4 + 4 unequal charges on the sphere S² with the Coulomb repulsion 1/r

8 classical particles lie on the unit sphere in ℝ³: 4 of kind A with charge q = 1 and 4 of kind B with charge q = 10. A pair at chord distance r has the energy qq′ times 1/r. Enclose the lowest total energy E₀.

Bounds are rounded outwards (lower ones down, upper ones up). Gaps come from the printed bounds.

With t = x·y = 1 − r²/2, two unit charges have f(t) = 1/(2 − 2t)^(1/2). The zonal polynomials of S² are P₁ = t, P₂ = (3t² − 1)/2, P₃ = (5t³ − 3t)/2, P₄ = (35t⁴ − 30t² + 3)/8, … By the addition theorem, Σ_ij z_i z_j P_k(t_ij) ≥ 0 for any weights z.

First take z = q. Then any h = Σ c_k P_k ≤ f with c₁, c₂, … ≥ 0 gives E₀ ≥ [1936c₀ − 404h(1)]/2, as Σq = 44 and Σq² = 404. That is the Delsarte–Yudin problem for M = 484/101 ≈ 4.792 equal particles. If their low multipoles vanished, a particle's partners would have Σ t^j = M⟨t^j⟩ − 1, with the uniform average ⟨t^j⟩, that is −1, 0.5974, −1, … The best h of degree m touches f at the nodes t of their Gauss or Radau rule, with weights w, and proves 202 Σ w f. The table uses the unrounded t and w.
m | t (w) | f(t) | lower bound
1 | −0.264 (3.79) | 0.6290 | 481.8
2 | −1 (0.53), −0.144 (3.26) | 0.5000, 0.6610 | 489.13

A single h touches f at the same t for all pairs, whatever their charges. Instead give pairs of the kinds a and b their own h_ab = c_ab + Σ G_k[a, b] P_k ≤ f. If the matrices G_k are positive semidefinite, each multipole term T_k = ½ Σ_ij q_i q_j G_k[a_i, a_j] P_k(t_ij) is nonnegative, and E is a constant plus Σ_pairs qq′(f − h_ab) + Σ T_k. A certificate of degree 3, checked in interval arithmetic, is
h_AA = 0.76754 + 0.6612 P₁ + 0.524 P₂ + 0.4595 P₃
h_AB = 0.79908 + 0.4527 P₁ + 0.1988 P₂ + 0.0452 P₃
h_BB = 0.73899 + 0.31 P₁ + 0.0755 P₂ + 0.0045 P₃
The G_k pass an exact positivity test, with determinants 3.5×10⁻⁵, 4.1×10⁻⁵, 2.5×10⁻⁵. The constant is qq′c_ab for each pair, less ½q² Σ_k G_k[a, a] for each particle:
E₀ ≥ 6 × 0.76754 + 160 × 0.79908 + 600 × 0.73899 − 2 × 1.6447 − 200 × 0.39 = 494.56264.

Semidefinite programs give the best certificates. The middle columns are the dual optimum's nearest shell with at least 0.05 partners, as t (partners), and are uncertified.
degree | A around A | A around B | B around B | lower bound | seconds
1 | 0.163 (3) | −0.052 (4) | −0.323 (3) | 483.7 | 0.05
2 | 0.545 (3) | 0.23 (2.95) | −0.285 (2.87) | 493.43 | 0.08
3 | 0.771 (0.68) | 0.279 (3.09) | −0.302 (2.87) | 494.600 | 0.1
4 | 0.749 (1.23) | 0.278 (2.95) | −0.294 (2.87) | 494.783 | 0.1
7 | −0.337 (2.95) | 0.332 (3) | −0.332 (2.99) | 495.0205 | 0.2

The best of 800 numerical descents (point group Td) has its nearest pairs in these ranges (up to four in a row).
pairs | t (partners) | energy of all such pairs
A around A | −0.33 (3) | 3.67423
A around B | 0.33 (3), −1 (1) | 123.92305
B around B | −0.33 (3) | 367.42346
So 495.0205 ≤ E₀ ≤ 495.0208. Relative to the correlation energy (the 271.0 saved over random positions), the gap is 2.2% with a single h of degree 2, and with matrices 4.2% at degree 1, 0.59% at 2, 0.16% at 3, 0.088% at 4 and 0.00011% at 7.